Barta bounds for the 1sσ level of AlHe¹⁴⁺ at R = 0.12

An electron in ℝ³ has H = −½Δ − 13/r_A − 2/r_B in atomic units, with A and B fixed 0.12 apart. With ξ = (r_A+r_B)/0.12 and η = (r_B−r_A)/0.12, 1sσ is f(ξ)g(η), where f has no node and g has no node. We enclose its energy E without any integral.

Bounds are rounded outwards (lower ones down, upper ones up). Gaps come from the printed bounds.

The atomic ψ = exp(−13r_A) has Hψ/ψ = −169/2 − 2/r_B, which has no floor. With both cusps, exp(−13r_A − 2r_B) has Hψ/ψ = −173/2 − 26cos θ, where AB subtends θ at the electron, so −225/2 ≤ E ≤ −121/2.

For E = −(1250/9)p², 2r_Ar_B(H−E) acts on fg as the sum of
X = −(ξ²−1)∂² − 2ξ∂ + p²(ξ²−1) − 1.8ξ and Y = −(1−η²)∂² + 2η∂ + p²(1−η²) − 1.32η.
X's lowest eigenvalue α and Y's lowest β grow with p and cancel at 1sσ, so α + β ≥ 0 at some p proves E ≥ −(1250/9)p². By Barta's inequality they lie within the ranges of Xf/f and Yg/g for positive trial functions.

From below, take p = 0.86, t = (ξ−1)/(ξ+1) in [0,1), and f = (ξ+1)^(0.05) e^(−0.86ξ). Then Xf/f has the term (1.72×1.05 − 1.8)ξ ≥ 0.006, and the rest is −0.136 − 0.003t, which runs from −0.136 at t = 0 to −0.139 at 1. Adding the ξ term's 0.006, α ≥ −0.14.
Put g = exp(∫v dη) with v = 0.67 + 0.09η. Then Yg/g = 0.740 − 1.32η − 0.740η² − (1−η²)(0.539 + 0.121η + 0.008η²) + 2η(0.67 + 0.09η)
= 0.201 − 0.101η − 0.029η² + 0.121η³ + 0.008η⁴,
whose turning and end values are 0.160 at η = −1, 0.230 at −0.46, 0.157 at 0.59 and 0.200 at 1. So β ≥ 0.15, α + β ≥ 0.01, and E ≥ −(1250/9)(0.86)² ≥ −102.8. Here and below, coefficients are shown rounded, but each step and value uses the exact ones.

From above, take p = 0.844, and f = (ξ+1)^(0.066) e^(−0.844ξ)h(t). Then Xf/f has the term (1.688×1.066 − 1.8)ξ ≤ −0.000592, and the rest is −0.1774 − 0.0044t − [t(1−t)²h″ + (1 − 5.244t + 0.868t²)h′]/h. Put h = exp(∫v dt) with v = 0.001. That makes the rest
−0.1784 + 0.0009t − 0.0009t² − (1×10⁻⁶)t³,
whose turning and end values are −0.1784 at t = 0, −0.1782 at 0.51 and −0.1784 at 1. Adding the ξ term's −0.000592, α ≤ −0.178.
Put g = exp(∫v dη) with v = 0.702 + 0.046η. Then Yg/g = 0.7123 − 1.32η − 0.7123η² − (1−η²)(0.5388 + 0.0646η + 0.0021η²) + 2η(0.702 + 0.046η)
= 0.1735 + 0.0194η − 0.0836η² + 0.0646η³ + 0.0021η⁴,
whose turning and end values are 0.0080 at η = −1, 0.1748 at 0.14, 0.1688 at 0.70 and 0.1760 at 1. So β ≤ 0.176, α + β ≤ −0.002, and E ≤ −(1250/9)(0.844)² ≤ −98.93.

At p = 0.86, β's floor 0.15 becomes −1.14 without the coefficient 0.67 and −0.02 without the coefficient 0.09. Without (ξ+1)^(0.05), Xf/f would fall like −0.08ξ and give no bound.

Tuning p and the polynomials in the two exponents, of the listed degrees in t and η, gives these bounds on E. It starts from a fit to the finite-difference results below. The slack is how far the floors lie under α and β at the true p.
degrees | lower | upper | gap/(−E) | slack under α, β | time
0, 0 | −290 | −42 | 249% | 0.003, 1 | 3 ms
0, 1 | −113 | −97 | 16% | 0.003, 0.2 | 20 ms
1, 2 | −101.0 | −99.1 | 1.9% | 0.0001, 0.02 | 60 ms
1, 3 | −99.91 | −99.64 | 0.27% | 0.0001, 0.003 | 50 ms
2, 4 | −99.749 | −99.729 | 0.020% | 4×10⁻⁶, 0.0002 | 50 ms
3, 6 | −99.73904 | −99.73850 | 0.00054% | <10⁻⁶, 4×10⁻⁶ | 80 ms
4, 8 | −99.7387854 | −99.7387795 | 5.9×10⁻⁶% | <10⁻⁶, <10⁻⁶ | 90 ms

Finite differences, uncertified, give E ≈ −99.7388 and α = −β ≈ −0.1680. At degree 2, the best Yg/g touches its floor at −1.00 (weight 0.16) and 0.63 (weight 0.84), the weights being the Lagrange multipliers of the search for the highest floor. As a distribution these have ⟨η⟩ = 0.37 and ⟨η²⟩ = 0.49, against the true 0.41 and 0.41.